Electron capture from hydrogen (n = 2) into Al¹²⁺ (n = 16)

An electron in ℝ³ has H = −½Δ − 13/r_A − 1/r_B in atomic units, with A and B fixed R apart. In ξ = (r_A+r_B)/R and η = (r_B−r_A)/R, the level 16tσ of AlH¹³⁺ has axial angular momentum m = 0, one node in ξ and 14 nodes in η, and 17uσ has one more in η (the names are those of the united atom). How close do their energies E come for 45 ≤ R ≤ 60?

Bounds are rounded outwards (lower ones down, upper ones up). Percentages and the tables' bounds on the gap come from the printed numbers.

A's n = 16 parabolic state with n₁ = 1, n₂ = 14 has E ≈ −0.3301 − 1/R − 24/R² − 574.9/R³, and B's n = 2 state with n₂ = 0 has E ≈ −1/8 − 13/R + 39/R² − 78/R³. To order 1/R these uncertified curves meet at 12/(105/512) = 58.5, and with all their terms at 51.7. Their combinations have 14 + 0 = 14 or 15 nodes in η.

With E = −2p²/R², 2r_Ar_B(H−E) is the sum of X = −∂(ξ²−1)∂ + p²(ξ²−1) − 14Rξ on ξ > 1 and Y = −∂(1−η²)∂ + p²(1−η²) − 12Rη on |η| < 1. Both levels use X's second eigenvalue α, with Y's 15th or 16th β. Those never coincide, so 16tσ and 17uσ can't cross. As α + β grows with p and vanishes at a level, the level is above a trial energy exactly when α + β > 0 there. On Laguerre and Legendre series, X and Y are diagonal plus a sum of squares. Dropping the squares beyond a cut gives exact floors under α and β, and zeroing the coefficients beyond it gives ceilings.
At R = 50.95 and p = 21.835, 16tσ has α ≤ −635.44 and β ≤ 635.24, so α + β ≤ −0.2, and 17uσ has α ≥ −635.5 and β ≥ 635.6, so α + β ≥ 0.1. In Y, 476.8(1−η²) − 611.4η crests at η = −0.64 with the value 672.8, 37.6 above 16tσ's β ≈ 635.2, so the electron has to tunnel from B to A.

At 50.95, cuts at N Laguerre and L Legendre terms give:
N | L | 16tσ | 17uσ | apart by at least | time
3 | 30 | [−0.674, −0.362] | [−0.603, −0.336] | overlap | 40 ms
4 | 33 | [−0.467, −0.366] | [−0.416, −0.354] | overlap | 40 ms
5 | 36 | [−0.3736, −0.3673] | [−0.3682, −0.3647] | overlap | 50 ms
5 | 39 | [−0.36839, −0.36751] | [−0.36786, −0.36694] | overlap | 50 ms
6 | 42 | [−0.367616, −0.367598] | [−0.367062, −0.367043] | 0.000536 | 40 ms
7 | 46 | [−0.367601, −0.367600] | [−0.367047, −0.367045] | 0.000553 | 60 ms

From 45 to 60 the two trade places. The last column has each one's probability (uncertified) of being on B's side of the crest in Y's potential.
R | 16tσ | 17uσ | gap ≤ | on B
45 | [−0.399, −0.398] | [−0.379, −0.378] | 0.021 | 0.98, 0.03
50.5 | [−0.3695, −0.3694] | [−0.3680, −0.3679] | 0.0016 | 0.95, 0.05
50.8 | [−0.36815, −0.36814] | [−0.36741, −0.36740] | 0.00075 | 0.80, 0.20
50.95 | [−0.3676002, −0.3676001] | [−0.3670458, −0.3670457] | 0.000555 | 0.48, 0.52
51.1 | [−0.36724, −0.36723] | [−0.36652, −0.36651] | 0.00073 | 0.16, 0.84
51.3 | [−0.3669, −0.3668] | [−0.3657, −0.3656] | 0.0013 | 0.04, 0.96
60 | [−0.358, −0.357] | [−0.333, −0.332] | 0.026 | <0.01, >0.99

A table says nothing between its rows, but the product RE falls as R grows, by the virial theorem. So on a stretch [x, y] the gap is at least (y × 17uσ's floor at y − x × 16tσ's ceiling at x)/y. For instance,
on [56.1, 60], (56.1×0.361 − 60×0.333)/60 ≥ 0.00453;
on [53.9, 56.1], (53.9×0.363 − 56.1×0.346)/56.1 ≥ 0.00276;
on [52.7, 53.9], (52.7×0.3649 − 53.9×0.3546)/53.9 ≥ 0.00217;
on [50.99, 51.041], (50.99×0.36748 − 51.041×0.36675)/51.041 ≥ 0.000362;
on [50.944, 50.99], (50.944×0.36761 − 50.99×0.36693)/50.99 ≥ 0.000348;
on [50.895, 50.944], (50.895×0.36778 − 50.944×0.36707)/50.944 ≥ 0.000356;
on [47, 48.84], (47×0.3869 − 48.84×0.3707)/48.84 ≥ 0.00162;
on [45, 47], (45×0.398 − 47×0.375)/47 ≥ 0.00606.
20 stretches prove a gap of at least 0.000300, 35 stretches (2.0 s) prove 0.000500, and 70 stretches (4.3 s) prove 0.000545. So the least gap is in [0.000545, 0.000555], which fixes it to 1.8%; its top end is 0.44% of hydrogen's n = 2 binding energy.

The slopes of the two series differ by 12/R² − 126/R³ − 1491/R⁴ = 0.00344 at R = 51.0. With that, Landau–Zener theory (no bound) gives even odds of capture in one passage at the radial speed π(0.000555)²/(2 ln 2 × 0.00344) = 0.00020.